29 free fermions in a floor plan of eight rectangles

· A · · · ·
· B · · · ·
C D E F G H

The lettered columns are 1, 2, 1, 3, 2 and 1 wide, and the rows, from the top, 2, 2 and 2 high. Spinless fermions fill the lowest 29 levels λₙ of the continuum −∇² in their union, which has hard walls. Bound each level and the total energy. Which particle numbers close a shell?

Bounds, including those on the gaps between levels, are rounded outwards (lower ones down, upper ones up). Gaps and percentages come from the printed bounds.

With area 28, the Li–Yau bound on the sum is 2π×29²/28 ≥ 188.7. Cutting the region into rectangles, and freeing each side that isn't entirely wall, lowers every level. A rectangle's levels are π² times the sum of (half-waves/length)² along x and y:

piece | size | hard on | levels/π²
AB | 2×4 | left, right, top | (1/2)² + (1/8)² = 17/64; (1/2)² + (3/8)² = 25/64; (1/2)² + (5/8)² = 41/64; (1/2)² + (7/8)² = 65/64; 1 + (1/8)² = 65/64; 1 + (3/8)² = 73/64; 1 + (5/8)² = 89/64; (1/2)² + (9/8)² = 97/64; too high: 1 + (7/8)² = 113/64
CD | 3×2 | left, bottom | (1/6)² + (1/4)² = 13/144; (1/2)² + (1/4)² = 5/16; (1/6)² + (3/4)² = 85/144; (5/6)² + (1/4)² = 109/144; (1/2)² + (3/4)² = 13/16; (5/6)² + (3/4)² = 181/144; (7/6)² + (1/4)² = 205/144; (1/6)² + (5/4)² = 229/144; too high: (1/2)² + (5/4)² = 29/16
EFGH | 7×2 | right, bottom, top | (1/14)² + (1/2)² = 25/98; (3/14)² + (1/2)² = 29/98; (5/14)² + (1/2)² = 37/98; (1/2)² + (1/2)² = 1/2; (9/14)² + (1/2)² = 65/98; (11/14)² + (1/2)² = 85/98; (1/14)² + 1 = 197/196; (3/14)² + 1 = 205/196; (13/14)² + (1/2)² = 109/98; (5/14)² + 1 = 221/196; (1/2)² + 1 = 5/4; (15/14)² + (1/2)² = 137/98; (9/14)² + 1 = 277/196; too high: (11/14)² + 1 = 317/196

Hard partitions raise every level:

piece | size | levels/π²
AB | 2×4 | (1/2)² + (1/4)² = 5/16; (1/2)² + (1/2)² = 1/2; (1/2)² + (3/4)² = 13/16; 1 + (1/4)² = 17/16; (1/2)² + 1 = 5/4; 1 + (1/2)² = 5/4; 1 + (3/4)² = 25/16; (1/2)² + (5/4)² = 29/16; too high: 1 + 1 = 2
CDEFGH | 10×2 | (1/10)² + (1/2)² = 13/50; (1/5)² + (1/2)² = 29/100; (3/10)² + (1/2)² = 17/50; (2/5)² + (1/2)² = 41/100; (1/2)² + (1/2)² = 1/2; (3/5)² + (1/2)² = 61/100; (7/10)² + (1/2)² = 37/50; (4/5)² + (1/2)² = 89/100; (1/10)² + 1 = 101/100; (1/5)² + 1 = 26/25; (9/10)² + (1/2)² = 53/50; (3/10)² + 1 = 109/100; (2/5)² + 1 = 29/25; (1/2)² + 1 = 5/4; 1 + (1/2)² = 5/4; (3/5)² + 1 = 34/25; (11/10)² + (1/2)² = 73/50; (7/10)² + 1 = 149/100; (4/5)² + 1 = 41/25; (6/5)² + (1/2)² = 169/100; (9/10)² + 1 = 181/100; too high: (13/10)² + (1/2)² = 97/50

Crouzeix–Raviart levels μₙ on triangles of diameter at most h give 1/λₙ ≤ 1/μₙ + (0.1893h)² (Liu). This proves λ₃₄ ≥ 20.6, which lets the Lehmann–Goerisch method turn 33 piecewise polynomial Ritz functions into lower bounds. Level by level, there are four lower bounds and two upper ones:

n | ≥ cut | ≥ enclosing 10×6 box | ≥ Liu | ≥ Lehmann | ≤ Ritz | ≤ partitioned
1 | 0.89 | 0.37 | 2.03 | 2.04891 | 2.04893 | 2.57
2 | 2.51 | 0.66 | 2.64 | 2.65109 | 2.65111 | 2.87
3 | 2.62 | 1.16 | 3.00 | 3.01141 | 3.01142 | 3.09
4 | 2.92 | 1.19 | 3.21 | 3.22949 | 3.22950 | 3.36
5 | 3.08 | 1.49 | 3.90 | 3.92241 | 3.92243 | 4.05
6 | 3.72 | 1.85 | 4.44 | 4.46398 | 4.46399 | 4.94
7 | 3.85 | 1.98 | 4.80 | 4.83867 | 4.83868 | 4.94
8 | 4.93 | 2.56 | 5.80 | 5.84125 | 5.84127 | 6.03
9 | 5.82 | 2.67 | 6.35 | 6.40287 | 6.40289 | 7.31
10 | 6.32 | 2.74 | 7.28 | 7.34068 | 7.34069 | 8.02
11 | 6.54 | 2.86 | 8.56 | 8.64121 | 8.64123 | 8.79
12 | 7.47 | 3.35 | 8.80 | 8.90158 | 8.90162 | 9.97
13 | 8.01 | 3.56 | 9.59 | 9.71607 | 9.71615 | 10.27
14 | 8.56 | 3.82 | 9.97 | 10.06873 | 10.06878 | 10.47
15 | 9.91 | 4.04 | 10.36 | 10.46369 | 10.46374 | 10.49
16 | 10.02 | 4.48 | 10.42 | 10.52995 | 10.53003 | 10.76
17 | 10.02 | 4.64 | 10.78 | 10.92090 | 10.92098 | 11.45
18 | 10.32 | 4.78 | 11.24 | 11.37301 | 11.37311 | 12.34
19 | 10.97 | 4.93 | 11.67 | 11.81568 | 11.81577 | 12.34
20 | 11.12 | 5.11 | 12.16 | 12.31742 | 12.31753 | 12.34
21 | 11.25 | 5.27 | 12.18 | 12.33698 | 12.33703 | 12.34
22 | 12.33 | 5.93 | 12.91 | 13.08294 | 13.08318 | 13.43
23 | 12.40 | 5.96 | 13.98 | 14.18302 | 14.18322 | 14.41
24 | 13.72 | 6.02 | 14.13 | 14.33724 | 14.33756 | 14.71
25 | 13.79 | 6.59 | 14.41 | 14.63339 | 14.63359 | 15.43
26 | 13.94 | 6.85 | 15.23 | 15.46837 | 15.46889 | 16.19
27 | 14.05 | 6.95 | 16.01 | 16.29368 | 16.29456 | 16.68
28 | 14.95 | 7.24 | 16.31 | 16.58159 | 16.58210 | 17.87
29 | 15.69 | 7.30 | 16.71 | 17.01975 | 17.02082 | 17.89

Below, bracketing sums the cut and partitioned columns, and the finer Liu row and the last row sum theirs. The other rows are separate runs. Rows with a polynomial degree use Lehmann–Goerisch and Ritz, on meshes that are plain or graded towards the re-entrant corners. Liu's totals are compared with the last upper bound.

method | size | total ≥ | total ≤ | gap/upper | time
bracketing | 3 and 2 pieces | 251 | 296 | 15% | –
Liu, h = 0.56 | 602 edges | 236.6 | – | 16% | 0.1 s
Liu, h = 0.14 | 10040 edges | 278.8 | – | 1.3% | 3.0 s
degree 2 | 179 functions | no bound, as Ritz value 33 is 23.68 | 296.5 | – | 10 ms
degree 3 | 427 functions | 278.8 | 283.7 | 1.7% | 50 ms
degree 3, graded | 631 functions | 280.1 | 283.4 | 1.2% | 0.1 s
degree 5, graded | 2401 functions | 282.4359 | 282.4408 | 0.0017% | 0.4 s

With λ₃₀ ≥ 18.26931, the lower bounds' mean spacing is 0.559. The widest proved gaps follow ten particles (at least 1.30, or 2.3 spacings), 29 particles (at least 1.24, or 2.2 spacings) and 22 particles (at least 1.09, or 1.9 spacings). Even the narrowest, after 20 particles, is at least 0.019, so all 29 levels are simple.